Bazley's bounds for two fermions on a ring, with dipolar repulsion

Two spin-polarized fermions on a ring have H = ½(p₁² + p₂²) + V, with V = 1/r³ along the chord r, for unit radius. E is the lowest level with total angular momentum 0.

Bounds are rounded outwards (lower ones down, upper ones up). Gaps come from the printed numbers.

Write the state as f(r) times the free state with momenta −1 and 1. On f, H = 1 + K + V, and means ⟨…⟩ have the weight r²(4 − r²)^(1/2) on [0, 2]. Here Krᵏ = ¼k(k + 4) rᵏ − k(k + 1) rᵏ⁻², so Kr² = −6 + 3r² and Kr⁴ = −20r² + 8r⁴. ⟨Krᵏ⟩ = 0 and ⟨r⟩ = μ = (64/15)/π ≈ 1.358122 give ⟨r²⟩ = 2, ⟨r³⟩ = (16/7)μ, ⟨r⁴⟩ = 5, ⟨r⁵⟩ = (128/21)μ, ⟨r⁶⟩ = 14, ⟨r⁷⟩ = (4096/231)μ, ⟨r⁸⟩ = 42, ⟨r⁹⟩ = (163840/3003)μ and ⟨r¹¹⟩ = (524288/3003)μ.

K has eigenfunctions f₀ = 1, f₁ = 1 − (1/2)r² and f₂ = 1 − (4/3)r² + (1/3)r⁴, at 0, 3 and 8, and ⟨f₁²⟩ = ⟨1 − r² + (1/4)r⁴⟩ = 1 − 2 + 5/4 = 1/4 and ⟨f₂²⟩ = ⟨1 − (8/3)r² + (22/9)r⁴ − (8/9)r⁶ + (1/9)r⁸⟩ = 1 − 16/3 + 110/9 − 112/9 + 14/3 = 1/9. If P projects on the first n, Schwarz's inequality gives Bazley's V ≥ P(PV⁻¹P)⁻¹P. K plus this smaller operator is an n × n matrix with all other levels untouched, so its levels are lower bounds. V⁻¹ = r³ needs
⟨f₀|r³|f₀⟩ = ⟨r³⟩ = (16/7)μ
⟨f₀|r³|f₁⟩ = ⟨r³ − (1/2)r⁵⟩ = (16/7)μ − (64/21)μ = −(16/21)μ
⟨f₁|r³|f₁⟩ = ⟨r³ − r⁵ + (1/4)r⁷⟩ = (16/7)μ − (128/21)μ + (1024/231)μ = (48/77)μ
⟨f₀|r³|f₂⟩ = ⟨r³ − (4/3)r⁵ + (1/3)r⁷⟩ = (16/7)μ − (512/63)μ + (4096/693)μ = (16/231)μ
⟨f₁|r³|f₂⟩ = ⟨r³ − (11/6)r⁵ + r⁷ − (1/6)r⁹⟩ = (16/7)μ − (704/63)μ + (4096/231)μ − (81920/9009)μ = −(752/3003)μ
⟨f₂|r³|f₂⟩ = ⟨r³ − (8/3)r⁵ + (22/9)r⁷ − (8/9)r⁹ + (1/9)r¹¹⟩ = (16/7)μ − (1024/63)μ + (8192/189)μ − (1310720/27027)μ + (524288/27027)μ = (1072/3861)μ.
Normalized, V⁻¹ ≈ [[3.104, −2.070, 0.2822], [−2.070, 3.386, −2.041], [0.2822, −2.041, 3.394]], which is inverted before rounding.
n = 1 gives the level 1/((16/7)μ) ≈ 0.322 < 3, so E − 1 ≥ 0.322.
For n = 2, inverting and adding K gives [[0.5436, 0.3322], [0.3322, 3.4983]], with lowest eigenvalue 2.02095 − √(1.47735² + 0.3322²) ≈ 0.507 < 8, so E − 1 ≥ 0.506.
For n = 3, inverting and adding K gives [[0.7095, 0.6242, 0.3163], [0.6242, 4.0122, 0.5567], [0.3163, 0.5567, 8.6031]], with lowest eigenvalue 0.590 < 15, so E − 1 ≥ 0.589.

Against the weight's r², ⟨r⁻³⟩ diverges, so first-order theory gives no upper bound. Here are the bounds on E − 1, with gaps relative to V's shift of this level, about 0.663.
n | lower | below the final upper bound
1 | 0.322 | 51%
2 | 0.506 | 24%
4 | 0.626 | 5.5%
8 | 0.6594 | 0.48%
16 | 0.662528 | 0.0062%
32 | 0.6625651 | 0.00060%
The last step divides the gap by 0.0062/0.00060 ≈ 10. Inner projections and Rayleigh–Ritz on 24 powers of r, odd ones included and the trial ones starting at r (0.26 s), give 0.6625690721 ≤ E − 1 ≤ 0.6625690784. Altogether 1.6625690721 ≤ E ≤ 1.6625690784.